Beyond T2 with three-electron density matrices: methylcyclobutadiene (C₅H₆), (6e, 6o)

The model geometry is Cs, with these bond lengths in Å: C1–C2 1.33; C1–C4 1.56; C2–C3 1.55; C3–C4 1.33; C4–C5 1.47; C1–H1 1.07; C2–H2 1.07; C3–H3 1.07; C5–H4, C5–H6 1.09; C5–H5 1.09. Angles: C4–C1–C2 90°, C5–C4–C1 132°, H1–C1–C2 136°, H2–C2–C1 136°, H3–C3–C2 134°, H5–C5–C4 111°, H4–C5–C4 110°. Dihedrals: H4–C5–C4–C1 59°, C4–C1–C2–C3 0°, C5–C4–C1–C2 180°, H1–C1–C2–C3 180°, H2–C2–C1–C4 180°, H3–C3–C2–C1 180°, H5–C5–C4–C1 180°. H is the Coulomb Hamiltonian of 6 electrons in the 6 natural orbitals of a ¹A′ CASSCF/cc-pVDZ solution, with 15 inner orbitals (14 a′, 1 a″) kept full. This finite model is defined by its integrals in double precision, and its lower bounds say nothing about the continuum.

Orbitals (Cs labels; main atomic weights):
1 (a′): σ(C1–C4); C1 2p 39%, C4 2p 38%
2 (a″): π(C–C); C3 2p 28%, C4 2p 26%, C2 2p 24%
3 (a″): mixed; C1 2p 27%, C2 2p 26%, C3 2p 24%
4 (a″): mixed; C2 2p 27%, C1 2p 26%, C4 2p 24%
5 (a″): π*(C–C); C4 2p 27%, C3 2p 26%, C1 2p 23%
6 (a′): σ*(C1–C4); C4 2p 33%, C1 2p 32%, C1/C4 2s 30%

The determinant Φ with occupations |222000⟩ lies at −192.6995 hartree. E is H's lowest singlet eigenvalue, in millihartree (mEh) from there, and −E will be called the correlation energy. How much of the gap that the two-electron conditions leave do the four three-electron conditions close, and which of them matter?

Energy bounds are rounded outwards (lower ones down, upper ones up). The gaps and percentages that follow come from the printed numbers, except the last sentence's shares, which are rounded to add up to 100%.

⟨H⟩ is linear in the one- and two-electron density matrices (the moments), so its minimum under conditions that every state obeys is a lower bound, here certified in interval arithmetic. The minimizing moments are called the optimum. With annihilators a, occupations n = a†a and their total N, ⟨B†B⟩ ≥ 0 for any linear combination B of monomials aa (D), a†a† (Q) or a†a (G). For aaa (T1) or a†aa (T2), the three-electron terms cancel in ⟨B†B + BB†⟩ ≥ 0. The moments are spin-invariant, and obey the sum rules ⟨X(N − 6)⟩ = ⟨XS_z⟩ = 0 for X = 1 or a†a.

Full CI (95 ¹A′ functions) gives a state Ψ with the leading weights |222000⟩ 0.875, |220200⟩ 0.042, |211110⟩ 0.042, |022002⟩ 0.0089, |220020⟩ 0.0086, |202200⟩ 0.0086. Ψ proves E ≤ −90.7447 and is numerically exact, so a lower bound's gap to that is its own slack. With two-electron moments alone:
conditions | E ≥ | gap | gap over −E | seconds
DQG | −97.62 | 6.8753 | 7.6% | 0.09
DQG+T1 | −92.500 | 1.7553 | 1.9% | 0.2
DQG+T1+T2 | −90.964 | 0.2193 | 0.24% | 0.7

T1 and T2 each ask only that a sum of two squares be positive. With three-electron moments as further unknowns, each square can be held positive alone: ⟨B†B⟩ ≥ 0 for B of type aaa (D3) and a†a†a† (Q3), which add up to T1, and a†aa (E3) and a†a†a (F3), which add up to T2. The sum rules, now also with X = a†a†aa, tie the 20 electron triples to the 15 pairs. The unknowns grow from 204 to 1,579, and the new conditions are matrices of these sizes, by spatial symmetry.
operators | a′ | a″
D3, Q3, spin 1/2 | 34 | 36
D3, Q3, spin 3/2 | 12 | 8
E3, F3, spin 1/2 | 104 | 112
E3, F3, spin 3/2 | 46 | 44

Each line below adds some of them to DQG+T1+T2. An eigenvalue is the least value of a condition's mean square over B with coefficients of norm 1, and the last column has those below −10⁻⁵ of the conditions left out, at the optimum found. That optimum is uncertified. Its three-electron moments do not enter ⟨H⟩ and need not be unique, so one violated inequality can sometimes be mended at no cost, even where the whole condition cannot.
added | E ≥ | gap over −E | share of the DQG+T1+T2 gap closed | seconds | eigenvalues
D3 and Q3 | −90.964 | 0.24% | 0% | 13 | E3 −0.0019, F3 −0.0016
E3 | −90.7875 | 0.047% | 80% | 6.2 | D3 −0.00001, Q3 −0.00033, F3 −0.00054
F3 | −90.7902 | 0.050% | 79% | 11 | D3 −0.00038, Q3 −0.00001, E3 −0.00047
E3 and F3 | −90.7537 | 0.0099% | 96% | 14 | –
all four | −90.7532 | 0.0094% | 96% | 25 | –

With D3 and Q3, the optimum violates E3, for example on orbitals 1 [σ(C1–C4)], 4 [mixed] and 6 [σ*(C1–C4)]. Take B₁ = a†₆↓a₄↑a₁↓ and B₂ = a†₁↑a₆↑a₄↑.
rounded mean of | Ψ | optimum
B₁†B₁ = n₁↓n₄↑(1−n₆↓) = n₁↓n₄↑ − n₁↓n₄↑n₆↓ | 0.07428 | 0.07440
B₂†B₂ = (1−n₁↑)n₄↑n₆↑ | 0.00102 | 0.00066
B₁†B₂ = −n₄↑a†₁↑a†₁↓a₆↓a₆↑ | 0.00804 | 0.00822
In the last column the cross term's size exceeds the Cauchy–Schwarz limit √(0.07440×0.00066) = 0.00701. For B = B₁ − 7B₂, ⟨B†B⟩ = 0.07440 + 49×0.00066 − 14×0.00822 = −0.00834, against 0.01170 in Ψ. T2 lets this pass, because the optimum's ⟨BB†⟩ is about 43, which makes up for it. Imposing this 2×2 block alone gains next to nothing.

With F3, the optimum violates E3, for example on orbitals 1 [σ(C1–C4)], 5 [π*(C–C)] and 6 [σ*(C1–C4)]. Take B₁ = a†₅↓a₁↓a₁↑, B₂ = n₅↓a₅↑ and B₃ = a†₅↓a₆↓a₆↑.
rounded mean of | Ψ | optimum
B₁†B₁ = n₁↑n₁↓(1−n₅↓) = n₁↑n₁↓ − n₁↑n₁↓n₅↓ | 0.947318 | 0.947243
B₂†B₂ = n₅↑n₅↓ | 0.014555 | 0.014670
B₃†B₃ = (1−n₅↓)n₆↑n₆↓ | 0.009832 | 0.009800
B₁†B₂ = a†₁↑a†₁↓a₅↓a†₅↓a₅↓a₅↑ = a†₁↑a†₁↓a₅↓a₅↑ | −0.004794 | −0.004964
B₁†B₃ = (1−n₅↓)a†₁↑a†₁↓a₆↓a₆↑ | −0.096242 | −0.096222
B₂†B₃ = a†₅↑a†₅↓a₅↓a†₅↓a₆↓a₆↑ = a†₅↑a†₅↓a₆↓a₆↑ | 0.001223 | 0.001255
For B = 2B₁ − B₂ + 20B₃, the last column gives ⟨B†B⟩ = 4×0.947243 + 0.014670 + 400×0.009800 + 4×0.004964 − 80×0.096222 − 40×0.001255 = −0.004462, against 0.007523 in Ψ. T2 lets this pass, because the optimum's ⟨BB†⟩ is about 14, which makes up for it. Imposing this 3×3 block alone gains next to nothing.

The optima can be compared with Ψ. In this selection, n with no arrow counts both spins, and S is an orbital's spin.
rounded mean of | Ψ | all four | DQG+T1+T2 | DQG
n₁ | 1.972 | 1.972 | 1.972 | 1.966
n₂ | 1.926 | 1.926 | 1.926 | 1.926
n₃ | 1.845 | 1.845 | 1.845 | 1.821
n₄ | 0.155 | 0.155 | 0.156 | 0.176
n₅ | 0.075 | 0.075 | 0.075 | 0.077
n₆ | 0.027 | 0.027 | 0.028 | 0.034
a†₄↑a†₄↓a₃↓a₃↑ | −0.198 | −0.198 | −0.198 | −0.217
a†₆↑a†₆↓a₁↓a₁↑ | −0.100 | −0.100 | −0.101 | −0.112
a†₅↑a†₅↓a₃↓a₃↑ | −0.092 | −0.092 | −0.092 | −0.097
S₄·S₅ | −0.030 | −0.030 | −0.030 | −0.028
S₂·S₃ | −0.030 | −0.030 | −0.029 | −0.029

So −90.7532 ≤ E ≤ −90.7447. The three-electron conditions divide the gap by about 0.2193/0.0085 = 26, for 36 times the run time. What is left is the sum of the certificate's squares in Ψ. In the one found, before rounding, F3 holds 48%, E3 holds 45%, Q3 holds 4% and D3 holds 3%.